6 + 4 + 1 unequal charges on the sphere S² with the Gaussian core exp(−3r²)

11 classical particles lie on the unit sphere in ℝ³: 6 of kind A with charge q = 1, 4 of kind B with charge q = 2 and 1 of kind C with charge q = 4. A pair at chord distance r has the energy qq′ times exp(−3r²). Enclose the lowest total energy E₀.

Bounds are rounded outwards (lower ones down, upper ones up). Unless stated otherwise, gaps come from the printed bounds.

With t = x·y = 1 − r²/2, two unit charges have f(t) = exp(6t − 6). The zonal polynomials of S² are P₁ = t, P₂ = (3t² − 1)/2, P₃ = (5t³ − 3t)/2, P₄ = (35t⁴ − 30t² + 3)/8, … By the addition theorem, Σ_ij z_i z_j P_k(t_ij) ≥ 0 for any weights z.

First take z = q. Then any h = Σ c_k P_k ≤ f with c₁, c₂, … ≥ 0 gives E₀ ≥ [324c₀ − 38h(1)]/2, as Σq = 18 and Σq² = 38. That is the Delsarte–Yudin problem for M = 162/19 ≈ 8.526 equal particles. If their low multipoles vanished, a particle's partners would have Σ t^j = M⟨t^j⟩ − 1, with the uniform average ⟨t^j⟩, that is −1, 1.8421, −1, 0.7053, … The best h of degree m touches f at the nodes t of their Gauss or Radau rule, with weights w, and proves 19 Σ w f. The table uses the unrounded t and w.
m | t (w) | f(t) | lower bound
1 | −0.133 (7.53) | 0.001117 | 0.15
2 | −1 (1.75), 4/31 (5.78) | 6.144×10⁻⁶, 0.005376 | 0.59
3 | −0.706 (3.08), 0.264 (4.45) | 3.595×10⁻⁵, 0.01206 | 1.021

A single h touches f at the same t for all pairs, whatever their charges. Instead give pairs of the kinds a and b their own h_ab = c_ab + Σ G_k[a, b] P_k ≤ f. If the matrices G_k are positive semidefinite, each multipole term T_k = ½ Σ_ij q_i q_j G_k[a_i, a_j] P_k(t_ij) is nonnegative, and E is a constant plus Σ_pairs qq′(f − h_ab) + Σ T_k. A certificate of degree 3, checked in interval arithmetic, is
h_AA = 0.036853 + 0.10593 P₁ + 0.10047 P₂ + 0.0632 P₃
h_AB = 0.030726 + 0.0783 P₁ + 0.07146 P₂ + 0.03696 P₃
h_AC = 0.022478 + 0.05223 P₁ + 0.04409 P₂ + 0.01941 P₃
h_BB = 0.024422 + 0.05789 P₁ + 0.05084 P₂ + 0.02163 P₃
h_BC = 0.017381 + 0.03861 P₁ + 0.03137 P₂ + 0.01135 P₃
The lone C has no pair of its own, and G_k[C, C] = 0.02576, 0.01936, 0.00597. The G_k pass an exact positivity test, with determinants 9.2×10⁻¹², 4.4×10⁻¹², 8.5×10⁻¹². The constant is qq′c_ab for each pair, less ½q² Σ_k G_k[a, a] for each particle:
E₀ ≥ 15 × 0.036853 + 48 × 0.030726 + 24 × 0.022478 + 24 × 0.024422 + 32 × 0.017381 − 3 × 0.2696 − 8 × 0.13036 − 8 × 0.05109 = 1.449035.

Semidefinite programs give the best certificates. The middle columns are the dual optimum's nearest shell with at least 0.05 partners, as t (partners), and are uncertified.
degree | A around A | A around B | A around C | B around B | B around C | lower bound | seconds
1 | −0.037 (5) | −0.085 (6) | −0.148 (6) | −0.132 (3) | −0.195 (4) | 0.17 | 0.09
2 | 0.271 (4.19) | 0.202 (4.53) | 0.111 (3.35) | 0.133 (2.04) | 0.043 (4) | 0.71 | 0.1
3 | 0.48 (3.21) | 0.378 (2.64) | 0.243 (3.4) | 0.284 (2.19) | 0.16 (2.58) | 1.4496 | 0.2
4 | 0.548 (2.43) | 0.408 (2.68) | 0.27 (3.29) | 0.297 (1.87) | 0.177 (2.54) | 1.6331 | 0.2
5 | 0.533 (2.78) | 0.408 (2.6) | 0.305 (1.76) | 0.302 (1.64) | 0.203 (3.44) | 1.6455 | 0.3
9 | 0.53 (2.87) | 0.411 (2.35) | 0.299 (2.19) | 0.312 (1.88) | 0.206 (3.08) | 1.6520 | 0.6
16 | 0.53 (2.88) | 0.411 (2.35) | 0.299 (2.18) | 0.313 (1.87) | 0.206 (3.08) | 1.6520 | 1.2

The best of 800 numerical descents (point group Cs) has its nearest pairs in these ranges (up to four in a row).
pairs | t (partners) | energy of all such pairs
A around A | 0.61 to 0.58 (1.67), 0.31 (0.67), −0.23 (0.67), −0.38 (0.33) | 0.48711
A around B | 0.47 to 0.42 (2), 0.34 (0.5), −0.16 (0.5), −0.36 to −0.41 (1) | 0.65426
A around C | 0.34 (2), 0.21 (2), −0.55 (2) | 0.22279
B around B | 0.36 to 0.27 (2), −0.65 (1) | 0.26084
B around C | 0.15 (2), −0.75 (1), −0.84 (1) | 0.09982
So 1.6520 ≤ E₀ ≤ 1.7249. Relative to the upper bound, the gap is 41% with a single h of degree 3, and with matrices 90% at degree 1, 59% at 2, 16% at 3, 5.3% at 4, 4.6% at 5, 4.2% at 9 and 4.2% at 16.

From unrounded values, the last gap comes from f − h on AA pairs (28%), f − h on AB pairs (16%), T₄ (11%), T₃ (8%) and other terms, each no larger (37% in all). In the degree-16 certificate, the top eigenvectors of G₁, G₂, …, times the charges, weight a C 1.88, 1.59, 1.1, 0.33, −0.99 times as much as an A, against the charge ratio 4.